Searching for the best lower bound from a fixed number of operators: 7 electrons in 6 orbitals of the radical [C]1=NC1

The radical C₂H₂N (SMILES [C]1=NC1, with its heavy atoms numbered from the left). Its heavy atoms lie in the xy plane. Bond lengths in Å: C1–N 1.23; C1–C3 1.44. We keep 7 electrons in 6 localized ROHF/cc-pVDZ orbitals of the doublet, and freeze the other 14. Filled in the mean field: 1 = σ(C1–N), 2 = sp(N), 3 = πz(C1–N). Half filled: 4 = sp(C1) − p(C3). Empty: 5 = πz*(C1–N), 6 = σ*(C1–N).

Let a_p and b_p remove an up and a down electron from orbital p, and E_pq = a_p†a_q + b_p†b_q. Then H = Σ h_pq E_pq + ½ Σ (pq|rs) (E_pq E_rs − δ_qr E_ps) is defined by these rounded integrals, with h_pq = h_qp and (pq|rs) = (qp|rs) = (rs|pq). Any others are set to zero. That can drop small repulsion integrals, apart from their mean field, which we add to h. With that and the rounding, this H is only a model of the active space. Energies are in millihartree.
h11 = −4327, h22 = −3669, h33 = −3411, h44 = −2569, h55 = −2952, h66 = −2828, h12 = −119, h14 = 179, h16 = 322, h24 = 86, h26 = 59, h35 = 358, h46 = −193
(11|11) = 822, (11|22) = 501, (11|33) = 577, (11|44) = 422, (11|55) = 548, (11|66) = 715, (22|22) = 762, (22|33) = 499, (22|44) = 317, (22|55) = 453, (22|66) = 502, (33|33) = 529, (33|44) = 372, (33|55) = 502, (33|66) = 546, (44|44) = 445, (44|55) = 419, (44|66) = 436, (55|55) = 542, (55|66) = 555, (66|66) = 690
(12|12) = 19, (13|13) = 71, (14|14) = 27, (15|15) = 26, (16|16) = 148, (23|23) = 47, (24|24) = 19, (25|25) = 45, (26|26) = 37, (34|34) = 11, (35|35) = 142, (36|36) = 30, (45|45) = 28, (46|46) = 29, (56|56) = 40
(11|12) = −15, (11|14) = −43, (11|16) = −40, (11|24) = −17, (11|26) = −49, (11|35) = −31, (11|46) = 55, (22|12) = 13, (22|14) = −56, (22|16) = −115, (22|24) = −41, (22|26) = 63, (22|35) = −164, (22|46) = 37, (33|14) = −29, (33|16) = −43, (33|24) = −11, (33|26) = −19, (33|35) = −56, (33|46) = 27, (44|12) = −11, (44|14) = 19, (44|16) = 35, (44|24) = 12, (44|26) = −29, (44|35) = 49, (44|46) = −11, (55|26) = −28, (55|35) = 14, (55|46) = 11, (66|12) = −20, (66|14) = −30, (66|16) = −22, (66|26) = −37, (66|35) = −14, (66|46) = 29
(12|16) = −24, (12|24) = −13, (12|35) = −22, (13|23) = 25, (13|25) = −31, (13|45) = 21, (13|56) = 47, (14|16) = 44, (14|35) = 39, (15|23) = −15, (15|34) = 11, (15|36) = 26, (16|24) = 18, (16|26) = −25, (16|35) = 108, (16|46) = −22, (23|25) = −44, (23|36) = −14, (23|56) = 11, (24|35) = 19, (24|46) = −12, (25|56) = −18, (26|35) = −30, (34|45) = 11, (35|46) = −22, (45|56) = 14

E₀ is the lowest energy of this finite-basis H for 7 electrons with total spin 1/2. ⟨H⟩ is linear in the moments γ_pq = ⟨E_pq⟩ and Γ(pq|rs) = ⟨E_pq E_rs⟩ − δ_qr γ_ps, the spin-free one- and two-electron reduced density matrices (RDMs). As H is real, we can take the state to be real, with γ_pq = γ_qp and Γ(pq|rs) = Γ(rs|pq) = Γ(qp|sr). Minimizing ⟨H⟩ over all values of the moments that meet a chosen set of necessary conditions is a semidefinite program, and gives a lower bound (the variational 2-RDM method, or bootstrap).

Our operators are the excitations E_pq, the triplet excitations M_pq = √6 b_p†a_q, the singlet pairs S_pq = b_q a_p + b_p a_q, the triplet pairs T_pq = √6 a_q a_p, the hole pairs S† and T†, and c_p = √2 a_p and c†. The square roots only clear fractions. Averaging a state over all directions of its spin leaves γ and Γ unchanged, so we always do so, for trial states too. Then γ and Γ determine the averages of our operators' products. Normal ordering gives
⟨E_pq†E_rs⟩ = δ_pr γ_qs + Γ(qp|rs)
⟨T_pq†T_rs⟩ = Γ(pr|qs) − Γ(ps|qr)

The N-representability conditions that we impose are:
- Sum rules, two for the number of electrons and one for the total spin: Σ γ_pp = 7, Σ_r Γ(pq|rr) = 6γ_pq and Σ Γ(pq|qp) = −12.
- Box bounds: 0 ≤ γ_pp ≤ 2, 0 ≤ Γ(pp|qq) ≤ 4, and any other γ is within ±1 and Γ within ±2.
- ⟨A†A⟩ ≥ 0 for each single operator A above.
- The square O†O has ⟨O†O⟩ ≥ 0 for every real combination O of the operators in a chosen basis, so that their moment matrix ⟨A†B⟩ is positive semidefinite. It has a block for each type of operator, and the constant 1 counts as type E. Complete blocks give the P (S, T), Q (S†, T†) and G (E, M) conditions.

This H is small enough to diagonalize, so we do that first. To make a trial state, we take the main kets of the exact lowest state, and optimize and round their amplitudes. This trial state, which we don't normalize, gives an upper bound. In its kets, pq creates the singlet pair a_p†b_q† + a_q†b_p†, pp creates a_p†b_p†, and a lone p creates a_p†.
ψ = 200|11 22 33 4⟩ − 31|11 22 55 4⟩ − 10|22 33 66 4⟩ − 9|11 22 34 5⟩ − 6|11 33 55 4⟩ − 6|16 22 35 4⟩ + 4|13 22 56 4⟩ + 4|22 33 44 6⟩ + 3|11 22 35 6⟩ − 3|11 22 66 4⟩ + 3|11 26 35 4⟩ − 3|11 33 44 2⟩ − 3|11 33 66 4⟩ − 3|13 22 44 5⟩ + 3|22 35 44 1⟩ + 2|11 24 33 6⟩ + 2|11 35 44 2⟩ − 2|12 33 66 4⟩ − 2|22 33 55 4⟩ − 2|22 33 66 1⟩ + 2|22 55 66 4⟩ − |12 33 55 4⟩ + |16 22 55 4⟩ + |16 33 44 2⟩
Its energy is U ≈ −15126.224, and its correlation energy, counted from its first ket, is 55. The orbitals hold 1.99, 2.00, 1.94, 1.00, 0.06 and 0.02 electrons, each rounded separately. By the gap we mean U minus the lower bound, and by a gain or loss a rise or fall of the lower bound. We also solve with complete blocks beforehand, and use that bound and E₀ to judge our progress and decide when to stop.

We start with these operators in the basis:
Complete blocks: S, S†, T†
The bound is then −15336.2.

We may add 12 operators, and want the smallest gap. We first choose them greedily. At each step we look for single operators or small groups that would rule out the current minimizer, and shortlist them, mainly by cheap estimates that use ψ. We try each candidate by solving again, and keep the one that raises the bound most per operator. Those that we show or work through are picked afterwards: the winner, and a sample that favours large gains and violations. Choices are made before rounding, and ties or very near ties are broken arbitrarily. Gains, losses and computed bounds follow from the rounded gaps, so a very small gain or loss shows as zero. Moments, matrix entries, weights and other diagnostics are each rounded from unrounded values, so they can disagree in the last digits, or show as zero when small. Numbers are computed in floating point unless they are called proved. Proved bounds are rounded outwards, and the windows between them come from the printed numbers, as do percentages. By the minimizer we mean the optimal moments, taken near their analytic centre if they aren't unique.

In tables, O combines the new operators, and perhaps some already in the basis, so that its square has a negative average at the minimizer.

Steps 1 to 3, showing only what we keep:
step | gap | add | O | ⟨O†O⟩ | in ψ | gain
1 | 210.0 | T36, T45 | T36 + 0.8 T45 | −1.7 | 0.11 | 22.2
2 | 187.8 | E16, E35, E53 | E16 + 0.7 E35 + 0.6 E53 | −0.79 | 0.36 | 50.3
3 | 137.5 | E22, E44 | E35 + 0.9 E44 − 0.5 E22 + 0.4 E53 | −1.2 | 0.14 | 38.9

The dual solution is a certificate: it writes ⟨H⟩ as the bound plus nonnegative terms, such as weighted squares. A term's slack is its value in ψ, so the slacks add up to the gap and show where the bound, or ψ, falls short. In a tight certificate, an operator's square can therefore have a large weight only if the operator nearly annihilates ψ. A certificate's split into squares isn't unique, so squares that we quote in different places can come from different splits. If a square averages to −v at the minimizer, forcing it up to zero should raise the bound by about kv²/2, where k is its stiffness. A new operator often gains more than that, since it allows other squares too. One extra solve gives the stiffness of every square: 1/k = gᵀ(∇²Φ)⁻¹g, where g is the gradient of that average with respect to the independent moments, and Φ = −μ Σ log det is the interior-point solver's barrier, summed over the blocks and scalar inequalities, at the central path's point with μ = gap/200.

Step 4. The gap is 98.6. We try 29 candidates, and show 11.
Slack in each block or other part of the certificate, leaving out any that rounds to zero: single operators 5, E 17, S 12, S† 21, T 1, T† 43.
Terms with most slack, taking at most one from each block: the square of T23† − 0.99 T34† − 0.34 T13† + 0.31 T56† + … with weight 41 has 24; the square of E16 + 0.57 E35 + 0.33 E53 + 0.22 E44 + … with weight 197 has 16.
(a) The minimizer has Γ(16|35) = −0.33 (−0.15 in ψ; coefficient 216 in ⟨H⟩, counting every term with this moment) and Γ(16|16) = −0.27 (−0.10 in ψ; coefficient 148 in ⟨H⟩). For A = E16, B = E35, C = E53 and D = E61,
⟨A†A⟩ = γ66 + Γ(16|61) = 0.063
⟨A†B⟩ = Γ(16|53) = 0.068, ⟨B†B⟩ = γ55 + Γ(35|53) = 0.20
⟨A†C⟩ = Γ(16|35) = −0.330, ⟨B†C⟩ = Γ(35|35) = −0.45, ⟨C†C⟩ = γ33 + Γ(35|53) = 1.84
⟨A†D⟩ = Γ(16|16) = −0.27, ⟨B†D⟩ = Γ(16|35) = −0.33, ⟨C†D⟩ = Γ(16|53) = 0.07, ⟨D†D⟩ = γ11 + Γ(16|61) = 1.96
So O = A + 0.5B + 0.3C + 0.2D has ⟨O†O⟩ = −0.074, against 0.074 in ψ.
Adding E61 would give the enlarged matrix the lowest eigenvalue −0.064, whose eigenvector's square has stiffness 4500, which suggests a gain of 9.2. It gains 12.7.
(b) The minimizer has Γ(26|35) = 0.43 (0.06 in ψ; coefficient −60 in ⟨H⟩), Γ(26|53) = 0.10 (−0.01 in ψ; coefficient −60 in ⟨H⟩), γ33 = 1.82, γ55 = 0.18, γ66 = 0.05, Γ(26|62) = 0.00, Γ(35|35) = −0.45 and Γ(35|53) = 0.02. For O = E26 − 0.7 E35 − 0.4 E53,
⟨O†O⟩ = [γ66 + Γ(26|62)] + 0.49[γ55 + Γ(35|53)] + 0.16[γ33 + Γ(35|53)] − 1.4Γ(26|53) − 0.8Γ(26|35) + 0.56Γ(35|35) = 0.05 + 0.10 + 0.29 − 0.14 − 0.34 − 0.25 = −0.29, against 0.15 in ψ.
Adding E26 would give eigenvalue −0.23 and stiffness 350, so we expect 9.3. It gains 11.6.
Gains from other candidates: E11 → 1.1; E26, E46 and E64 → 29.8; E42 → 4.6; E46 → 9.2; E55 → 4.6; E64 → 12.5; T15 → 0.9; T15, T34 and T56 → 7.1; T25 → 0.8.
We keep E61, which moves an electron from σ(C1–N) to σ*(C1–N). The new certificate has E61 in the square of E16 + 0.57 E35 + 0.29 E53 + 0.15 E61 + …, with weight 192, and its cross terms with E61 supply 58 of the coefficient 148 of Γ(16|16) in ⟨H⟩.

Step 5. The gap is 85.9. We try 28 candidates, and show 10.
The off-diagonal moments that lower the minimizer's energy most, relative to ψ, are Γ(22|35) = 0.24 (0.07 in ψ; coefficient −328 in ⟨H⟩), Γ(35|35) = −0.49 (−0.30 in ψ; coefficient 142 in ⟨H⟩), Γ(35|46) = 0.56 (0.03 in ψ; coefficient −44 in ⟨H⟩) and Γ(26|35) = 0.41 (0.06 in ψ; coefficient −60 in ⟨H⟩).
The minimizer has Γ(36|45) = −0.46 (−0.01 in ψ; coefficient 0 in ⟨H⟩), γ44 = 1.07, γ66 = 0.04, Γ(36|63) = −0.03 and Γ(45|54) = −0.20. For O = E36 + 0.4 E54,
⟨O†O⟩ = [γ66 + Γ(36|63)] + 0.16[γ44 + Γ(45|54)] + 0.8Γ(36|45) = 0.01 + 0.14 − 0.37 = −0.22, against 0.15 in ψ.
Adding E36 and E54 would give eigenvalue −0.19 and stiffness 200, so we expect 3.6. They gain 5.8, though neither helps alone.
Other candidates:
add | lowest eigenvector of the enlarged matrix | eigenvalue −v | eigenvector's square in ψ | k | kv²/2 | gain
E11 | 0.9 E16 + 0.4 E11 − 0.2 E22 − 0.2 E44 + … | −0.021 | 0.010 | 1600 | 0.4 | 1.4
E26 | 0.7 E26 − 0.6 E35 − 0.3 E53 − 0.2 E16 + … | −0.26 | 0.084 | 340 | 11 | 14.0
E26, E46, E64 | 0.6 E35 − 0.5 E46 − 0.4 E26 + 0.3 E53 + … | −0.46 | 0.17 | 180 | 19 | 33.8
E42 | 0.9 E16 + 0.4 E35 + 0.2 E42 + 0.2 E53 + … | −0.052 | 0.070 | 1400 | 1.9 | 4.4
E46 | 0.8 E46 − 0.5 E35 − 0.3 E53 − 0.2 E44 + … | −0.30 | 0.12 | 320 | 14 | 11.2
E55 | 0.8 E16 + 0.4 E55 + 0.3 E35 + 0.2 E53 + … | −0.074 | 0.043 | 480 | 1.3 | 5.1
E64 | 0.8 E35 − 0.4 E64 + 0.2 E53 + 0.2 E44 + … | −0.22 | 0.17 | 260 | 6.3 | 13.5
T15, T34, T56 | 0.9 T56 − 0.3 T15 − 0.3 T34 − 0.2 T36 + … | −0.39 | 0.22 | 86 | 6.5 | 10.1
T23, T34, T56 | 0.9 T56 − 0.3 T34 + 0.2 T45 − 0.1 T36 + … | −0.36 | 0.26 | 98 | 6.4 | 9.9
We keep E26, which moves an electron from σ*(C1–N) to sp(N). Since E26 puts an electron into the nearly full sp(N), it nearly annihilates ψ, and its square averages to only 0.0025 there. The new certificate has E26 in the square of E16 + 0.56 E35 + 0.3 E53 − 0.3 E26 + …, with weight 187, and its cross terms with E26 supply −34 of the coefficient −60 of Γ(26|35) in ⟨H⟩.

Step 6. The gap is 71.9. We try 25 candidates.
As a check, we then solve for each operator not yet in block E, with these gains: the constant → 3.1; E11 → 1.8; E12 → 0.5; E13 → 0.0; E14 → 5.8; E15 → 0.0; E21 → 0.1; E23 → 0.0; E24 → 1.9; E25 → 0.0; E31 → 0.0; E32 → 0.0; E33 → 0.1; E34 → 0.0; E36 → 0.0; E41 → 5.1; E42 → 3.8; E43 → 0.0; E45 → 0.0; E46 → 13.0; E51 → 0.0; E52 → 0.0; E54 → 0.0; E55 → 3.7; E56 → 0.0; E62 → 3.7; E63 → 0.0; E64 → 17.7; E65 → 0.0; E66 → 0.6.
And for each not yet in block T: T12 → 0.0; T13 → 0.0; T14 → 0.0; T15 → 1.1; T16 → 0.0; T23 → 0.0; T24 → 0.0; T25 → 0.3; T26 → 0.0; T34 → 0.3; T35 → 0.0; T46 → 0.0; T56 → 1.7.
The best of these is also the best of our candidates. We keep E64, which moves an electron from sp(C1) − p(C3) to σ*(C1–N). The new certificate has E64 in the square of E35 + 0.8 E16 + 0.35 E53 − 0.16 E64 + …, with weight 133, and its cross terms with E64 supply −42 of the coefficient −44 of Γ(35|46) in ⟨H⟩.

Step 7. The gap is 54.2. We try 24 candidates, and show 10.
Terms with most slack: the square of E16 + 0.77 E35 − 0.4 E26 + 0.33 E53 + … with weight 171 has 11; the square of T13† + 0.56 T23† + 0.31 T34† + 0.31 T36† + … with weight 79 has 7; the square of S11† + 0.69 S22† − 0.39 S16† − 0.39 S14† + … with weight 75 has 3.1.
Off the diagonal, the energy is lowered most by Γ(22|35) = 0.17 (0.07 in ψ; coefficient −328 in ⟨H⟩), γ16 = −0.028 (−0.005 in ψ; coefficient 644 in ⟨H⟩), Γ(35|35) = −0.40 (−0.30 in ψ; coefficient 142 in ⟨H⟩) and Γ(16|35) = −0.21 (−0.15 in ψ; coefficient 216 in ⟨H⟩).
The minimizer has Γ(35|64) = 0.06 (−0.01 in ψ; coefficient −44 in ⟨H⟩) and Γ(34|65) = −0.06 (0.00 in ψ; coefficient 0 in ⟨H⟩). For A = T36, B = T45 and C = T34,
⟨A†A⟩ = Γ(33|66) − Γ(36|63) = 0.047
⟨A†B⟩ = Γ(34|65) − Γ(35|64) = −0.112, ⟨B†B⟩ = Γ(44|55) − Γ(45|54) = 0.270
⟨A†C⟩ = Γ(33|46) − Γ(34|63) = −0.122, ⟨B†C⟩ = Γ(34|45) − Γ(35|44) = −0.21, ⟨C†C⟩ = Γ(33|44) − Γ(34|43) = 2.94
So O = A + 0.5B + 0.1C has ⟨O†O⟩ = −0.014, against 0.085 in ψ.
Adding T34 would give eigenvalue −0.013 and stiffness 310, so we expect less than 0.1. It gains 0.2.
Other candidates:
add | eigenvector | −v | in ψ | k | kv²/2 | gain
1 | 0.5 E35 + 0.4 E16 − 0.3 E26 + 0.6 + … | −0.027 | 0.023 | 3900 | 1.4 | 4.3
E12 | 0.8 E35 + 0.5 E12 + 0.2 E53 + 0.2 E16 + … | −0.014 | 0.032 | 2600 | 0.3 | 1.1
E14 | 0.7 E14 + 0.6 E35 + 0.2 E53 + 0.2 E16 + … | −0.072 | 0.033 | 1200 | 3.1 | 5.0
E24 | 0.7 E24 + 0.4 E35 + 0.3 E16 − 0.2 E26 + … | −0.084 | 0.089 | 420 | 1.5 | 2.9
E41 | 0.7 E35 − 0.5 E26 + 0.3 E16 + 0.2 E41 + … | −0.048 | 0.070 | 1800 | 2.1 | 5.9
E46 | 0.7 E46 − 0.6 E35 − 0.2 E44 − 0.2 E53 + … | −0.089 | 0.023 | 590 | 2.3 | 2.1
E66 | 0.8 E35 + 0.6 E66 + 0.2 E53 − 0.2 E26 + … | −0.040 | 0.035 | 220 | 0.2 | 0.9
M46, M55 | 0.7 M46 − 0.7 M55 | −0.12 | 0.035 | 110 | 0.8 | 1.6
T56 | 0.7 T56 + 0.5 T36 + 0.5 T45 | −0.20 | 0.040 | 87 | 1.7 | 3.4
We keep E41, which moves an electron from σ(C1–N) to sp(C1) − p(C3).

Step 8. The gap is 48.3. We try 18 candidates, and show 8.
Slack by part: single operators 5.0, E 12.2, S 5.7, S† 12.0, T 0.9, T† 12.5.
(a) The minimizer has Γ(35|64) = 0.064 (−0.01 in ψ; coefficient −44 in ⟨H⟩), γ55 = 0.13, γ66 = 0.032, Γ(35|53) = 0.02 and Γ(46|64) = −0.019. For O = E46 − 0.4 E35,
⟨O†O⟩ = [γ66 + Γ(46|64)] + 0.16[γ55 + Γ(35|53)] − 0.8Γ(35|64) = 0.0130 + 0.0240 − 0.0512 = −0.0142, against 0.023 in ψ.
Adding E46 would give eigenvalue −0.10 and stiffness 740, so we expect 3.7. It gains 2.9.
(b) The minimizer has Γ(35|66) = −0.07 (0.00 in ψ; coefficient −28 in ⟨H⟩) and Γ(35|46) = 0.14 (0.03 in ψ; coefficient −44 in ⟨H⟩). For A = E35, B = E66, C = E53 and D = E64,
⟨A†A⟩ = γ55 + Γ(35|53) = 0.153
⟨A†B⟩ = Γ(35|66) = −0.068, ⟨B†B⟩ = γ66 + Γ(66|66) = 0.063
⟨A†C⟩ = Γ(35|35) = −0.40, ⟨B†C⟩ = Γ(35|66) = −0.07, ⟨C†C⟩ = γ33 + Γ(35|53) = 1.89
⟨A†D⟩ = Γ(35|46) = 0.14, ⟨B†D⟩ = γ46 + Γ(46|66) = 0.03, ⟨C†D⟩ = Γ(35|64) = 0.06, ⟨D†D⟩ = γ44 + Γ(46|64) = 1.05
So O = A + 0.9B + 0.2C − 0.2D has ⟨O†O⟩ = −0.058, against 0.067 in ψ.
Adding E66 would give eigenvalue −0.057 and stiffness 220, so we expect 0.4. It gains 1.3.
(c) The minimizer has Γ(46|55) = 0.15 (0.00 in ψ; coefficient 22 in ⟨H⟩), Γ(45|56) = −0.14 (0.00 in ψ; coefficient 28 in ⟨H⟩), Γ(44|55) = 0.15, Γ(45|54) = −0.13, Γ(55|66) = 0.05 and Γ(56|65) = −0.01. For O = T56 + 0.7 T45,
⟨O†O⟩ = [Γ(55|66) − Γ(56|65)] + 0.49[Γ(44|55) − Γ(45|54)] + 1.4[Γ(45|56) − Γ(46|55)] = 0.06 + 0.14 − 0.41 = −0.21, against 0.050 in ψ.
Adding T56 would give eigenvalue −0.25 and stiffness 99, so we expect 3.1. It gains 5.6.
Gains from other candidates: the constant → 4.1; E14 → 1.8; E24 → 3.6; E42 → 4.9; T34 → 0.2.
We keep T56, which takes a triplet pair from πz*(C1–N) and σ*(C1–N). Since T56 takes an electron from the nearly empty σ*(C1–N), it nearly annihilates ψ, and its square averages to only 0.0078 there. The new certificate has T56 in the square of T56 + 0.81 T36 + 0.53 T45, with weight 18, and its cross terms with T56 supply 19 of the coefficient 28 of Γ(45|56) in ⟨H⟩.

With 12 operators added, the bound is −15168.9 and the gap is 42.7.

Later choices can make earlier ones redundant, so we next try swaps. We take out each of the added operators in turn, try up to 20 likely others in its place, and list the best of them. For up to seven rounds we make the best swap, unless it gains very little. After the first round, a table may show only the best swap and a random sample of the others.

Swap 1. The gap is 42.7.
take out | gap without it | put in | gap then
E16 | 93.5 | E55 | 88.3
E22 | 77.8 | 1 | 49.9
E26 | 65.2 | E62 | 51.2
E35 | 131.4 | E46 | 114.1
E41 | 50.8 | E14 | 45.9
E44 | 80.7 | 1 | 68.1
E53 | 118.1 | E62 | 106.4
E61 | 60.3 | E42 | 54.7
E64 | 63.8 | E46 | 50.3
T36 | 53.1 | E46 | 44.1
T45 | 53.0 | E46 | 44.8
T56 | 48.3 | E55 | 42.9
These swaps would gain very little, if anything, so we stop.

A greedy search favours the blocks that it has already opened. So for each block that lacks more than 6 operators at the start, we also try filling it first, and using the others only once it stops gaining. In both stages we undo any last steps that gain little per operator. These are the operators picked, with the gap after each:
Block E first: E35 and E46 → 189.6; E16 and E53 → 133.6; E22 and E44 → 89.9; E61 → 75.1; E26 → 59.7; E14 → 51.4; E42 → 43.7; E62 → 37.7; E55 → 32.1.
Block M first: M34 and M56 → 192.8; M31 → 184.2; M32 → 179.3; M36 → 175.6; E16, E35 and E53 → 121.4; E61 → 106.8; E33, E44 and E46 → 75.1.
Block T first: T36 and T45 → 187.8; T25 → 177.6; T56 → 173.3; T15 → 169.4; T13 and T23 → 163.8; E16, E35 and E53 → 119.4; E42 → 104.6; E61 → 90.7.
We also try a beam search, with a tighter shortlist. It extends each basis by only its most promising candidates, and keeps the best four such bases of each size, counting those with equal gaps as one. It picks these, with the gap after each: E35 and E46 → 189.6; E61 → 185.4; E16, E22, E44 and E53 → 75.1; E14 → 63.9; E62 → 49.8; E24, E26 and E64 → 29.70.

We can also work downwards, by completing blocks and then repeatedly dropping the new operators that the certificate needs least, until few enough are left:
blocks completed | new operators | gap with them all | left after pruning | gap
E | 37 | 16.12 | 1, E14, E15, E16, E22, E33, E35, E53, E61, E62, E64, E66 | 55.6
all | 100 | 6.65 | 1, E16, E22, E33, E35, E41, E42, E46, E53, E61, E62, E64 | 97.8
We also try completing block M or block T, but even that doesn't beat the greedy choice, so we don't prune them.

The best choice that we kept is E14, E16, E22, E24, E26, E35, E44, E46, E53, E61, E62 and E64, with a gap of 29.70 against the greedy 42.7. It has 8 operators in common with the greedy choice.

Completing every block, which gives all of P, Q and G, would leave a gap of 6.65. Adding the T1 and T2 conditions as well, ⟨O†O + OO†⟩ ≥ 0 for every cubic O, would leave 1.949.

The sum-of-squares certificate for the conditions that we chose, rounded to rational numbers and verified in exact arithmetic, proves E₀ ≥ −15155.93. These are some of its main squares:
weight | operator | slack
306 | E16 + 0.35 E35 + 0.23 E14 − 0.19 E26 + … | 4.1
186 | S13† + 0.21 S23† − 0.12 S36† + 0.1 S56† + … | 0.5
145 | S11† − 0.14 S14† + 0.11 S33† − 0.11 S16† + … | 1.3
107 | E35 + 0.48 E14 + 0.29 E44 + 0.22 E53 + … | 3.0
73 | T15† + 0.41 T34† + 0.41 T36† + 0.38 T25† + … | 0.8
48 | S33† − 0.46 S35† + 0.18 S55† + 0.08 S16† + … | 0.7
To see why S13† and S56† go together, note that S13†|13 22 56 4⟩ = −2 S56†|11 22 33 4⟩ and S13†|16 22 35 4⟩ = S56†|11 22 33 4⟩. In ψ, |13 22 56 4⟩, |16 22 35 4⟩ and |11 22 33 4⟩ have amplitudes 4, −6 and 200, so they cancel in S13† + 0.07 S56†. Its square averages to 0.0021 in ψ, against 0.012 for S13† alone.
Note that E35|11 22 55 4⟩ = E53|11 22 33 4⟩. These kets have amplitudes −31 and 200 in ψ, so they cancel in E35 + 0.15 E53. Its square averages to 0.020 in ψ, against 0.065 for E35 alone.
Note that S33†|11 22 55 4⟩ = S55†|11 22 33 4⟩. These kets have amplitudes −31 and 200 in ψ, so they cancel in S33† + 0.15 S55†. Its square averages to 0.0013 in ψ, against 0.093 for S33† alone.

With the trial state, we have proved −15155.93 ≤ E₀ ≤ −15126.22, a window of 29.71, or 54% of ψ's correlation energy. Our earlier diagonalization gave E₀ ≈ −15127.22, so the lower bound is off by 28.71 and the upper by 1.00.